An electron in a disc with a magnetic field and a flux line: hypervirial bounds

In effective atomic units, H = ½(−i∇ + A)² acts in the 2D continuum region r < 1, with ψ = 0 at r = 1. The vector potential A_φ = 4r + 0.25/r describes a uniform field B = 8 and a line of 0.25 flux quanta at the centre. States go as e^(imφ). The wave function is regular at r = 0. Use moments of the density to locate E, the lowest level with m = −1, and its force on the wall at r = R = 1, meaning −∂E/∂R at fixed potential. Levels are counted within that sector.

Bounds, including intermediate ones, are rounded outwards (lower ones down, upper ones up), and the e at which the search starts is rounded down. Gaps come from the printed numbers.

Here ½(m/r + A_φ)² = (9/32)/r² − 3 + 8r², so the kinetic energy has angular momentum 3/4. With r = x and e = 2E, u = √r × (radial function) obeys −u″ + Qu = eu, where Q = (5/16)/x² − 6 + 16x². Let ∫u² dx = 1 and w = u′(1)². For g(0) = 0, the commutator with g∂ + ∂g gives ⟨Dg⟩ = g(1)w, where Dg = ½g‴ + 2(e − Q)g′ − Q′g. So
  g = x: w = 2e + 12 − 64⟨x²⟩
  g = x²: w = 4e⟨x⟩ − (5/8)⟨1/x⟩ + 24⟨x⟩ − 96⟨x³⟩
  g = x³: w = 6e⟨x²⟩ + 7/4 + 36⟨x²⟩ − 128⟨x⁴⟩
  g = x⁴: w = 8e⟨x³⟩ + (81/8)⟨x⟩ + 48⟨x³⟩ − 160⟨x⁵⟩
  g = x⁵: w = 10e⟨x⁴⟩ + (55/2)⟨x²⟩ + 60⟨x⁴⟩ − 192⟨x⁶⟩
  g = x⁶: w = 12e⟨x⁵⟩ + (455/8)⟨x³⟩ + 72⟨x⁵⟩ − 224⟨x⁷⟩
  g = x⁷: w = 14e⟨x⁶⟩ + (405/4)⟨x⁴⟩ + 84⟨x⁶⟩ − 256⟨x⁸⟩
If Dg > 0 inside and g(1) ≤ 0, the two sides have opposite signs, so no level has that e. Dg is linear in e, so checking two energies excludes all between. The windows below are placed knowing the levels, from local-energy bounds.

Since −3 + 8r² ≥ −3, and the lowest level without it is at least 6.093, E ≥ 3.093. The search therefore starts at e = 6.

g = 7x − 4x² − 187x³ + 475x⁴ − 423x⁵ + 132x⁶ has g(1) = 0 and
  x·Dg = e(14x − 16x² − 1122x³ + 3800x⁴ − 4230x⁵ + 1584x⁶) + 5/2 − (973/4)x + (37707/8)x² − (37625/2)x³ + (61383/2)x⁴ − 1444x⁵ − 66496x⁶ + 81216x⁷ − 29568x⁸.
At e = 6 that is 5/2 − (637/4)x + (36939/8)x² − (51089/2)x³ + (106983/2)x⁴ − 26824x⁵ − 56992x⁶ + 81216x⁷ − 29568x⁸, which stays above 0.5 on 0 < x < 1, coming closest near x = 0.77.
At e = 8 that is 5/2 − (525/4)x + (36683/8)x² − (55577/2)x³ + (122183/2)x⁴ − 35284x⁵ − 53824x⁶ + 81216x⁷ − 29568x⁸, which stays above 0.36 on 0 < x < 1, coming closest near x = 0.43.
This excludes 6 ≤ e ≤ 8.

g = 3x − x² + 30x³ − 197x⁴ + 372x⁵ − 290x⁶ + 83x⁷ has g(1) = 0 and
  x·Dg = e(6x − 4x² + 180x³ − 1576x⁴ + 3720x⁵ − 3480x⁶ + 1162x⁷) + 5/8 + (177/2)x − (16149/8)x² + 11118x³ − (103415/4)x⁴ + (107535/4)x⁵ + 10640x⁶ − 64452x⁷ + 64960x⁸ − 21248x⁹.
At e = 8 that is 5/8 + (273/2)x − (16405/8)x² + 12558x³ − (153847/4)x⁴ + (226575/4)x⁵ − 17200x⁶ − 55156x⁷ + 64960x⁸ − 21248x⁹, which stays above 0.62 on 0 < x < 1, coming closest near x = 0.
At e = 9.5 that is 5/8 + (291/2)x − (16453/8)x² + 12828x³ − (163303/4)x⁴ + (248895/4)x⁵ − 22420x⁶ − 53413x⁷ + 64960x⁸ − 21248x⁹, which stays above 0.06 on 0 < x < 1, coming closest near x = 0.46.
This excludes 8 ≤ e ≤ 9.5.

g = −x² − 13x³ + 76x⁴ − 137x⁵ + 103x⁶ − 28x⁷ has g(1) = 0 and
  x·Dg = e(−4x² − 78x³ + 608x⁴ − 1370x⁵ + 1236x⁶ − 392x⁷) + 5/8 − (91/4)x + (1491/2)x² − (8471/2)x³ + (76817/8)x⁴ − 9391x⁵ − 4744x⁶ + 23952x⁷ − 23072x⁸ + 7168x⁹.
At e = 21 that is 5/8 − (91/4)x + (1323/2)x² − (11747/2)x³ + (178961/8)x⁴ − 38161x⁵ + 21212x⁶ + 15720x⁷ − 23072x⁸ + 7168x⁹, which stays above 0.38 on 0 < x < 1, coming closest near x = 0.02.
At e = 23 that is 5/8 − (91/4)x + (1307/2)x² − (12059/2)x³ + (188689/8)x⁴ − 40901x⁵ + 23684x⁶ + 14936x⁷ − 23072x⁸ + 7168x⁹, which stays above 0.11 on 0 < x < 1, coming closest near x = 0.24.
This excludes 21 ≤ e ≤ 23.

Local-energy bounds show that the lowest level is the only one between e = 9.5 and 21, with the next Δ ≈ 32.7 higher. For each degree of g, linear programs extend chains of excluded windows inwards from those two values until the steps become small, each aimed part of the way to the known level and checked exactly. On what is left, any g with g(1) = 1 puts w between the extremes of Dg.
degree | new windows | e ≥ | e ≤ | gap/Δ | w ≥ | w ≤ | seconds
4 | 0 | 9 | 21 | 0.37 | 3 | 34 | 0.06
6 | 0 | 9 | 21 | 0.37 | 13 | 34 | 0.08
8 | 13 | 10.58 | 11.26 | 0.021 | 15.5 | 16.6 | 0.3
10 | 12 | 10.832 | 10.915 | 0.0025 | 15.91 | 16.04 | 0.4
12 | 12 | 10.869 | 10.885 | 4.9e-4 | 15.969 | 15.995 | 0.5
14 | 14 | 10.87925 | 10.88017 | 2.8e-5 | 15.9856 | 15.9871 | 0.7
The best of these give 5.43962 ≤ E ≤ 5.44009, and the force w/(2R³) = w/2 lies between 7.99280 and 7.99355.

The eigenfunction has e ≈ 10.88, ⟨x⟩ ≈ 0.4979 and ⟨x²⟩ ≈ 0.2777 (uncertified), so the first relation reads w ≈ 21.76 + 12.00 − 17.77 ≈ 16.0.